Handy–Bessis bounds for the potential 2/r⁴ + r² (two dimensions, ℓ = 0)

A particle in two dimensions has H = ½p² + V(r), with V = 2/r⁴ + r² and ħ = m = 1. Its angular momentum is ℓ = 0. Bound the lowest level of this sector, E₀.

Bounds, including derived ones, are rounded outwards (lower ones down, upper ones up). Widths and widening factors come from the printed numbers, and keep two significant digits.

The reduced radial function u obeys −0.5u″ + Uu = Eu, with U = 2r⁻⁴ − 0.125r⁻² + r², and vanishes at the origin faster than any power. The lowest state has no node, so μₜ = ∫rᵗu dr are the moments of a positive measure. For a test function h, (H − E)h = R with
  R = −0.5h″ + (r² − 0.125r⁻² + 2r⁻⁴ − E)h.
At E = E₀, ∫Ru dr = 0. Taking h = rᵗ for any integer t gives
  μₜ₊₂ − Eμₜ − 0.125(2t − 1)²μₜ₋₂ + 2μₜ₋₄ = 0
With μ₀ = 1, in terms of E, μ₁, μ₋₁, μ₂, μ₋₂ and μ₃,
  μ₋₄ = (8E − 8μ₂ + μ₋₂)/16
  μ₋₅ = (−128μ₁ + 72Eμ₁ + 9μ₋₁ + 128Eμ₋₁ − 72μ₃)/256
  μ₋₃ = (8Eμ₁ + μ₋₁ − 8μ₃)/16
  μ₋₆ = (−128 + 200E − 200μ₂ + 25μ₋₂ + 128Eμ₋₂)/256

Their Hankel matrix must be positive, also when weighted by r. Where that fails, some h has R > 0, which the integral above forbids at E₀. At E = 3,
  h = r² − 8r + 19.34 − 13r⁻¹ + 3r⁻²
  h″ = 2 − 26r⁻³ + 18r⁻⁴
  R = r⁴ − 8r³ + 16.34r² + 11r − 56.145 + 40r⁻¹ − 9.4175r⁻² − 1.375r⁻³ + 29.305r⁻⁴ − 26r⁻⁵ + 6r⁻⁶
R is positive for r > 0, with minimum 0.026 at r ≈ 1.39. As h > 0 too, the local energy E + R/h exceeds E, and E₀ > 3 (Barta).
At E = 3.5,
  h = r³ − 7r² + 17r − 16.86 + 8.3r⁻¹ − 2r⁻² + 0.2r⁻³
  h″ = 6r − 14 + 16.6r⁻³ − 12r⁻⁴ + 2.4r⁻⁵
  R = r⁵ − 7r⁴ + 13.5r³ + 7.64r² − 54.325r + 64.885 − 28.975r⁻¹ − 4.8925r⁻² + 23.9625r⁻³ − 27.47r⁻⁴ + 15.375r⁻⁵ − 4r⁻⁶ + 0.4r⁻⁷
R is positive for r > 0, with minimum 0.023 at r ≈ 1.23. Also h > 0, so E₀ > 3.5.
At E = 4.4,
  h = r⁴ − 11r³ + 46.6r² − 95.68r + 102.058 − 61.46r⁻¹ + 21.2r⁻² − 3.9r⁻³ + 0.3r⁻⁴
  h″ = 12r² − 66r + 93.2 − 122.92r⁻³ + 127.2r⁻⁴ − 46.8r⁻⁵ + 6r⁻⁶
  R = r⁶ − 11r⁵ + 42.2r⁴ − 47.28r³ − 109.107r² + 393.907r − 478.2802 + 256.484r⁻¹ − 12.53725r⁻² − 105.0575r⁻³ + 136.546r⁻⁴ − 99.0325r⁻⁵ + 39.3625r⁻⁶ − 7.8r⁻⁷ + 0.6r⁻⁸
R is positive for r > 0, with minimum 0.0050 at r ≈ 0.998. Here h changes sign at r ≈ 0.526 and 2.67. Kept only where h < 0, so that hR < 0, the test function is a trial state of energy below E, so E₀ < 4.4.
The table has the best bounds found as more moments are used, each with an exactly checked h. Diagonalization guides the search for E. The interval's width is relative to the first excitation energy in this sector, E₁ − E₀ ≈ 3.18.

moments | matrix size | E₀ | width | seconds
r⁻⁴ to r² | 4 | ≥ 2.2 | — | 0.03
r⁻⁵ to r³ | 5 | ≥ 2.2 | — | 0.03
r⁻⁶ to r⁴ | 6 | ≥ 3.0 | — | 0.04
r⁻⁷ to r⁵ | 7 | [3.70, 10.2] | 2.0 | 0.07
r⁻⁸ to r⁶ | 8 | [3.70, 4.35] | 0.20 | 0.06
r⁻⁹ to r⁷ | 9 | [4.00, 4.35] | 0.11 | 0.06
r⁻¹¹ to r⁹ | 11 | [4.069, 4.130] | 0.019 | 0.1
r⁻¹³ to r¹¹ | 13 | [4.1130, 4.1221] | 0.0029 | 0.1
r⁻¹⁵ to r¹³ | 15 | [4.11712, 4.1183] | 3.7×10⁻⁴ | 0.2
r⁻¹⁷ to r¹⁵ | 17 | [4.11721, 4.11742] | 6.6×10⁻⁵ | 0.3
r⁻²¹ to r¹⁹ | 21 | [4.1173533, 4.1173566] | 1.0×10⁻⁶ | 0.6

With moments from r⁻¹¹ to r⁹: leaving out the matrix weighted by r widens the interval to [3.0, 110.8], by a factor of 1800.

E₀ is concave in the coefficient of r⁻⁴ in V, with slope ⟨r⁻⁴⟩. The same method gives E₀ ≥ 4.0770042 at 1.9 and E₀ ≥ 4.1563781 at 2.1. The chords to E₀ ≤ 4.1173566 at 2 put ⟨r⁻⁴⟩ in [0.390, 0.404], and diagonalization gives 0.397.

Let E* be the lowest level for ℓ = 1. With test functions h,
  R = −0.5h″ + (r² + 0.375r⁻² + 2r⁻⁴ − E)h
  μₜ₊₂ − Eμₜ − 0.125(2t + 1)(2t − 3)μₜ₋₂ + 2μₜ₋₄ = 0
  μ₋₄ = (8E − 8μ₂ − 3μ₋₂)/16
  μ₋₅ = (−128μ₁ + 40Eμ₁ − 15μ₋₁ + 128Eμ₋₁ − 40μ₃)/256
  μ₋₃ = (8Eμ₁ − 3μ₋₁ − 8μ₃)/16
At E = 3.8,
  h = r³ − 7r² + 17r − 16.87 + 8.3r⁻¹ − 2r⁻² + 0.2r⁻³
  h″ = 6r − 14 + 16.6r⁻³ − 12r⁻⁴ + 2.4r⁻⁵
  R = r⁵ − 7r⁴ + 13.2r³ + 9.73r² − 58.925r + 66.481 − 22.965r⁻¹ − 12.72625r⁻² + 28.0525r⁻³ − 28.49r⁻⁴ + 15.475r⁻⁵ − 4r⁻⁶ + 0.4r⁻⁷
R is positive for r > 0, with minimum 0.043 at r ≈ 1.32. Also h > 0, so E* > 3.8.
Moments from r⁻²¹ to r¹⁹ put E* in [4.3788744, 4.3788782], and E* − E₀ in [0.2615178, 0.2615249].